Exact dimer ground states of a spin-(1, 1, ½, ½) chain with two dimers per cell

Each cell n ∈ ℤ has spins aₙ, bₙ, cₙ and dₙ of lengths 1, 1, ½ and ½ (ħ = 1), in that order. With Tₙ = aₙ + bₙ and Uₙ = cₙ + dₙ,

H = D + λV, D = Σₙ [0.5 Tₙ² + 0.5 Uₙ²], V = Σₙ [cₙ·Tₙ₊₁ − dₙ·Tₙ₊₁ + dₙ·Tₙ].

Singlets on these dimers have energy 0. Bracket the range −λ₋ ≤ λ ≤ λ₊ in which no state is lower.

Bounds are rounded outwards (lower ones down, upper ones up), but values after ≈ are rounded to the nearest. Percentages come from the printed bounds.

If C is a spin, or a sum of spins, outside a dimer of total spin T, and has length at most ℓ, then −r T²/2 ≤ C·T ≤ ℓ T²/2, with r = 1 for ℓ = ½ and ℓ + 1 otherwise, the triplet being the worst case. H ≥ 0 as long as each dimer's term in D pays for its terms in λV.

For λ > 0, the terms of V, grouped by dimer, obey (cₙ₋₁ + dₙ)·Tₙ − dₙ₋₁·Tₙ ≥ −(2 + 1/2) Tₙ²/2, so λ₊ ≥ 2/5. H is also the sum of the translates of

0.5 T₂² + 0.25 U₁² + 0.25 U₂² + λ[c₁·T₂ − d₁·T₂ + d₂·T₂],

which on c₁…d₂ first turns negative at |λ| = 0.7409 for total spin 0, 0.63999 for 1, 0.9018 for 2 and 1.9825 for 3 (and no sooner for any other), so λ₊ ≥ 0.639.

Any state with ⟨λV⟩ < 0 wins once |λ| > ⟨D⟩/|⟨V⟩|. Trial states that gained little or nothing are left out. As a product state that repeats every two cells, couple d₁ + a₂ (spin 3/2) with c₁ to total spin 1, pointing down, so that ⟨c₁·d₁⟩ = −5/12, ⟨c₁·a₂⟩ = −5/6, ⟨dᶻ₁⟩ = −5/12, ⟨aᶻ₂⟩ = −5/6 and ⟨cᶻ₁⟩ = 1/4; likewise d₂ + a₃ with c₂, pointing up; point b₁ up and b₂ down. Per cell this has ⟨D⟩ = 19/6 and ⟨V⟩ = −199/72, so λ₊ ≤ 228/199 ≈ 1.1457. The best state of a finite run, with singlets elsewhere, gives λ₊ ≤ 1 on c₁…b₂ (total spin 1), 0.7863 on c₁…d₂ (1), 0.7757 on c₁…b₃ (0) and 0.7116 on c₁…d₃ (0). Matrix-product states of bond dimension χ give λ₊ ≤ 1.3810/2.0414 ≤ 0.6765 (χ = 8) and 1.3707/2.0310 ≤ 0.6749 (χ = 16). The shares printed above for c₁…d₂ are rounded, so its optimized bound below is higher. Sharing each term among its copies in a cluster, equally or optimally, gives these lower bounds on λ₊:

best cluster tried of each length | equal shares | optimized | short of 0.6749 by | time
c₁…d₂ | 0.6399 | 0.640 | 5.2% | 0.03 s
b₁…d₂ | 0.6399 | 0.640 | 5.2% | 0.06 s
b₁…a₃ | 0.6399 | 0.640 | 5.2% | 0.1 s
d₁…d₃ | 0.551 | 0.650 | 3.7% | 1 s
c₁…d₃ | 0.6399 | 0.654 | 3.1% | 5 s

So 0.654 ≤ λ₊ ≤ 0.6749. The lower bound comes from the row c₁…d₃, and the upper from the state with χ = 16, by separate certificates that are not printed.

For λ < 0, the terms of −V, grouped by dimer, obey dₙ₋₁·Tₙ − (cₙ₋₁ + dₙ)·Tₙ ≥ −(1 + 1) Tₙ²/2, so λ₋ ≥ 1/2. H is also the sum of the translates of

0.5 T₂² + (5/12) U₁² + (1/12) U₂² + λ[c₁·T₂ − d₁·T₂ + d₂·T₂],

which on c₁…d₂ first turns negative at |λ| = 1.7216 for total spin 0, 0.7430 for 1, 0.8089 for 2 and 1.0403 for 3 (and no sooner for any other), so λ₋ ≥ 0.743.

As a product state that repeats every two cells, couple a₃ + b₃ (spin 2) with d₂ to total spin 3/2, pointing up, so that, for example, ⟨d₂·a₃⟩ = −3/4, ⟨aᶻ₃⟩ = 9/10 and ⟨dᶻ₂⟩ = −3/10; point d₁, c₂ up and c₁, a₂, b₂ down. Per cell this has ⟨D⟩ = 71/20 and ⟨V⟩ = 59/20, so λ₋ ≤ 71/59 ≈ 1.2034. Finite runs give λ₋ ≤ 1 on c₁…b₂ (total spin 1), 0.8535 on c₁…d₂ (1) and 0.7997 on c₁…d₃ (0). Matrix-product states give λ₋ ≤ 1.3035/1.6557 ≤ 0.7873 (χ = 8), 1.3019/1.6608 ≤ 0.7839 (χ = 16) and 1.3015/1.6635 ≤ 0.7824 (χ = 32). Clusters give these lower bounds on λ₋:

best cluster tried of each length | equal shares | optimized | short of 0.7824 by | time
c₁…d₂ | 0.719 | 0.743 | 5.0% | 0.04 s
b₁…d₂ | 0.719 | 0.743 | 5.0% | 0.06 s
b₁…a₃ | 0.719 | 0.743 | 5.0% | 0.1 s
d₁…d₃ | 0.653 | 0.753 | 3.8% | 0.9 s
c₁…d₃ | 0.728 | 0.755 | 3.5% | 4 s

So 0.755 ≤ λ₋ ≤ 0.7824. The lower bound comes from the row c₁…d₃, and the upper from the state with χ = 32, by separate certificates that are not printed.